Lower bounds from smaller clusters, for charges (−3, +2, −1, +2) of masses (10, 5, 5, 1) in a plane

Four point charges move in a continuous plane, with H = Σ pᵢ²/2mᵢ + Σᵢ<ⱼ qᵢqⱼ/rᵢⱼ and ħ = 1. Particles 1 to 4 have charges −3, +2, −1, +2 and masses 10, 5, 5, 1. E is the bottom of the spectrum, at zero total momentum. Labels such as 12 name groups of particles. Bound E by splitting H.

Bounds are rounded outwards (lower ones down, upper ones up). Gaps, and percentages of them, come from the printed numbers.

If H is split into pieces, E is at least the sum of their ground energies. An attraction −g/r with kinetic energy νk²/2, where the momentum k is conjugate to the separation, has the ground energy −2g²/ν. An isolated pair has ν = 1/mᵢ + 1/mⱼ:
attracting pairs | g | ν | energy alone
12 | 6 | 0.3 | −240
14 | 6 | 1.1 | −65.45
23 | 2 | 0.4 | −20
34 | 2 | 1.2 | −20/3

Drop the repulsions (13, 24) and divide each particle's kinetic energy equally among its attractions. Rounded down, the pairs get ν₁₂ = 0.15; ν₁₄ = 0.55; ν₂₃ = 0.2; ν₃₄ = 0.6, so E ≥ −2[36/0.15 + 36/0.55 + 4/0.2 + 4/0.6] ≥ −664.25. Better, particle 1 gives all to 12; 2 gives all to 12; 3 gives all to 23; 4 gives 0.75 to 14 and 0.25 to 34. Then ν₁₂ = 0.3; ν₁₄ = 0.75; ν₂₃ = 0.2; ν₃₄ = 0.25, and E ≥ −2[36/0.3 + 36/0.75 + 4/0.2 + 4/0.25] = −408.00.

At zero total momentum p₁ can be eliminated, and any combination Σcₙpₙ with cⱼ − cᵢ = 1 (and c₁ = 0) is conjugate to the separation of i and j. A semidefinite program picks
k₁₂ = p₂ + 0.396p₃ + 0.27p₄, ν₁₂ = 0.296
k₁₄ = 0.028p₂ + 0.125p₃ + p₄, ν₁₄ = 0.921
k₂₃ = −0.101p₂ + 0.899p₃ + 0.157p₄, ν₂₃ = 0.241
k₃₄ = −0.01p₂ − 0.35p₃ + 0.65p₄, ν₃₄ = 0.356
To three decimals, Σνk² is 0.299p₂² + 0.299p₃² + 1.099p₄² + 0.2p₂·p₃ + 0.199p₂·p₄ + 0.2p₃·p₄, and twice the kinetic energy is 0.3p₂² + 0.3p₃² + 1.1p₄² + 0.2p₂·p₃ + 0.2p₂·p₄ + 0.2p₃·p₄. Unrounded, the latter minus the former is positive semidefinite. So E ≥ −2[36/0.296 + 36/0.921 + 4/0.241 + 4/0.356] ≥ −377.09.

A triple can also keep part of a repulsion. Each takes a positive part of the kinetic form, which fixes its three ν (rounded here, with their shares of the isolated values; the rest of each is spent in triples that lack that pair). Its energy is at least inf (hφ)/φ for its Hamiltonian h and any φ > 0 (Barta). Here log φ is a polynomial of 255 terms in compactified distances, and Bernstein expansions verify the infimum. With optimized shares:
124: potential −3.6/r₁₂ − 4.8/r₁₄ + 4/r₂₄, with ν₁₂ = 0.1793 (60%), ν₁₄ = 0.5860 (53%), ν₂₄ = 0.5714 (48%). Its pair 12 alone would have −144.6, and the triple is above −149.516.
123: potential −2.4/r₁₂ − 2/r₂₃ + 2.04/r₁₃, with ν₁₂ = 0.1207 (40%), ν₂₃ = 0.1952 (49%), ν₁₃ = 0.0726 (24%). Its pair 12 alone would have −95.44, and the triple is above −95.892.
134: potential −1.2/r₁₄ − 2/r₃₄ + 0.96/r₁₃, with ν₁₄ = 0.5085 (46%), ν₃₄ = 0.9150 (76%), ν₁₃ = 0.1165 (39%). Its pair 34 alone would have −8.743, and the triple is above −12.492, by a smaller φ of 71 terms.
No attraction goes to 234. So E ≥ −149.516 − 95.892 − 12.492 ≥ −257.90.

From above, 200 correlated Gaussians give E ≤ −253.42, in ball arithmetic. Relative to that energy:
pieces | E ≥ | gap | seconds
pairs, equal shares | −664.25 | 162% | –
pairs, tuned shares | −408.00 | 61% | –
pairs, mixed momenta | −377.09 | 49% | 0.03
triples | −257.90 | 1.8% | 150
Thus −257.90 ≤ E ≤ −253.42, from the row for triples. Triples close 96% of the gap that pairs leave.

The rest is uncertified. The triples' own trial energies add up to −255.67, so up to about 50% of their gap comes from bounding them, and the rest from the splitting. With the repulsions dropped, the best triples would give about −369. In the Gaussian state the repulsion is 15.2 (13) and 34.2 (24), or 40% of the pairs' gap of 123.67. Each triple's mean in that state exceeds its bound. The last column is the loss, relative to |E|, of the best splitting without that triple and its copies.
triple | mean | excess, over all copies | loss without it
124 | −147.777 | 1.739 | 21%
123 | −94.852 | 1.040 | 9.2%
134 | −10.800 | 1.692 | 2.7%

The relaxations' optimal ⟨1/r⟩, beside the Gaussian state's:
pairs | coupling | pairs' optimum | triples' optimum | Gaussians
12 | −6 | 81.1 | 79 | 79.4
13 | +3 | dropped | 5.4 | 5.07
14 | −6 | 26.1 | 10 | 9.26
23 | −2 | 33.2 | 6.4 | 5.21
24 | +4 | dropped | 8.7 | 8.54
34 | −2 | 22.5 | 8.1 | 6.78